Handy–Bessis bounds for the potential 1.2x² on −2 < x < 2

A particle is held in −2 < x < 2 by hard walls, where ψ = 0. It has H = p² + V, with V = 1.2x² and ħ = 2m = 1. Bound the lowest level, E₀.

Bounds, including derived ones, are rounded outwards (lower ones down, upper ones up). Widths and widening factors come from the printed numbers.

The lowest state has no node, so μₜ = ∫xᵗψ dx are the moments of a positive measure. For a test function h, (H − E)h = R with
  R = −h″ + (1.2x² − E)h.
At E = E₀, ∫Rψ dx = −σh(−2) − σh(2), where σ = |ψ′| at x = 2. Taking h = xᵗ for even t gives
  1.2μₜ₊₂ − Eμₜ − t(t − 1)μₜ₋₂ + 2σ·2ᵗ = 0
With μ₀ = 1, in terms of E and μ₂,
  σ = 0.5E − 0.6μ₂
  μ₄ = (10 − 20E + 24μ₂ + 5Eμ₂)/6
  μ₆ = (−430E − 100E² + 936μ₂ + 120Eμ₂ + 25E²μ₂)/36
  μ₈ = (9000 − 29520E − 2150E² − 500E³ + 35424μ₂ + 9180Eμ₂ + 600E²μ₂ + 125E³μ₂)/216
  μ₁₀ = (−953880E − 315600E² − 10750E³ − 2500E⁴ + 1904256μ₂ + 378720Eμ₂ + 87900E²μ₂ + 3000E³μ₂ + 625E⁴μ₂)/1296

Their Hankel matrix must be positive, also when weighted by 4 − x². For instance,
  μ₄ − μ₂² = (10 − 20E + 24μ₂ + 5Eμ₂ − 6μ₂²)/6 ≥ 0
  μ₂μ₆ − μ₄² = (−50 + 200E − 200E² − 240μ₂ + 215Eμ₂ + 50E²μ₂ + 180μ₂² − 60Eμ₂²)/18 ≥ 0
Where that fails, some h has R > 0 and is not negative at a wall, which the integral above forbids at E₀. At E = 0.44,
  h = −x² + 4.3
  h″ = −2
  R = −1.2x⁴ + 5.6x² + 0.108
R is positive for −2 < x < 2, with minimum 0.11 at x = 0. As h > 0 too, the local energy E + R/h exceeds E, and E₀ > 0.44 (Barta).
At E = 1.13,
  h = x⁸ − 18x⁶ + 124x⁴ − 487x² + 861
  h″ = 56x⁶ − 540x⁴ + 1488x² − 974
  R = 1.2x¹⁰ − 22.73x⁸ + 113.14x⁶ − 184.52x⁴ + 95.51x² + 1.07
R is positive for −2 < x < 2, with minimum 1.1 at x = 0. Also h > 0, so E₀ > 1.13.
At E = 1.8,
  h = −x⁴ + 7x² − 11
  h″ = −12x² + 14
  R = −1.2x⁶ + 10.2x⁴ − 13.8x² + 5.8
R is positive for −2 < x < 2, with minimum 0.67 at x ≈ ±0.886. Here h(2) = 1, and h changes sign at x ≈ ±1.54. Kept only where h < 0, so that hR < 0, the test function is a trial state of energy below E, so E₀ < 1.8.
At E = 1.17,
  h = −x⁸ + 15x⁶ − 97x⁴ + 373x² − 643
  h″ = −56x⁶ + 450x⁴ − 1164x² + 746
  R = −1.2x¹⁰ + 19.17x⁸ − 77.95x⁶ + 111.09x⁴ − 44.01x² + 6.31
R is positive for −2 < x < 2, with minimum 1.1 at x ≈ ±0.516. Here h(2) = 1, and h changes sign just inside the walls, so E₀ < 1.17.
The table has the best bounds found as more moments are used, each with an exactly checked h. Diagonalization guides the search for E. The interval's width is relative to the first excitation energy, E₁ − E₀ ≈ 2.57.

moments up to | largest parity block | E₀ | width | seconds
x² | 1 | ≥ −0.1 | — | 0.06
x⁴ | 2 | ≥ 0.49 | — | 0.04
x⁶ | 2 | [0.69, 1.59] | 0.35 | 0.06
x⁸ | 3 | [1.09, 1.29] | 0.078 | 0.06
x¹⁰ | 3 | [1.134, 1.166] | 0.012 | 0.06
x¹² | 4 | [1.1523, 1.1559] | 0.0014 | 0.07
x¹⁴ | 4 | [1.15354, 1.15392] | 1.5×10⁻⁴ | 0.07
x¹⁶ | 5 | [1.153748, 1.153779] | 1.2×10⁻⁵ | 0.07
x²⁰ | 6 | [1.15376102, 1.15376118] | 6.2×10⁻⁸ | 0.08

With moments up to x⁸: leaving out the matrix weighted by 4 − x² widens the interval to [0.69, 1.46], by a factor of 3.9.

Let E* be the lowest level for odd states. With test functions x h, and now μₜ = ∫xᵗ x ψ dx and σ = x |ψ′| at x = 2,
  R = −h″ − 2x⁻¹h′ + (1.2x² − E)h
  1.2μₜ₊₂ − Eμₜ − t(t + 1)μₜ₋₂ + 2σ·2ᵗ = 0
  σ = 0.5E − 0.6μ₂
  μ₄ = (30 − 20E + 24μ₂ + 5Eμ₂)/6
  μ₆ = (−330E − 100E² + 1176μ₂ + 120Eμ₂ + 25E²μ₂)/36
At E = 3.63,
  h = x⁸ − 17x⁶ + 118x⁴ − 448x² + 737
  h′ = 8x⁷ − 102x⁵ + 472x³ − 896x
  h″ = 56x⁶ − 510x⁴ + 1416x² − 896
  R = 1.2x¹⁰ − 24.03x⁸ + 131.31x⁶ − 251.94x⁴ + 150.64x² + 12.69
R is positive for −2 < x < 2, with minimum 1.7 at x ≈ ±1.27. Also h > 0, so E* > 3.63.
At E = 3.77,
  h = −x⁸ + 16x⁶ − 111x⁴ + 426x² − 695.6
  h′ = −8x⁷ + 96x⁵ − 444x³ + 852x
  h″ = −56x⁶ + 480x⁴ − 1332x² + 852
  R = −1.2x¹⁰ + 22.97x⁸ − 121.52x⁶ + 257.67x⁴ − 220.74x² + 66.412
R is positive for −2 < x < 2, with minimum 1.5 at x ≈ ±0.879. Here h(2) = 0.4, and h changes sign just inside the walls, so E* < 3.77.
Moments up to x²⁰ put E* in [3.72656559, 3.72656610], and E* − E₀ in [2.57280441, 2.57280508].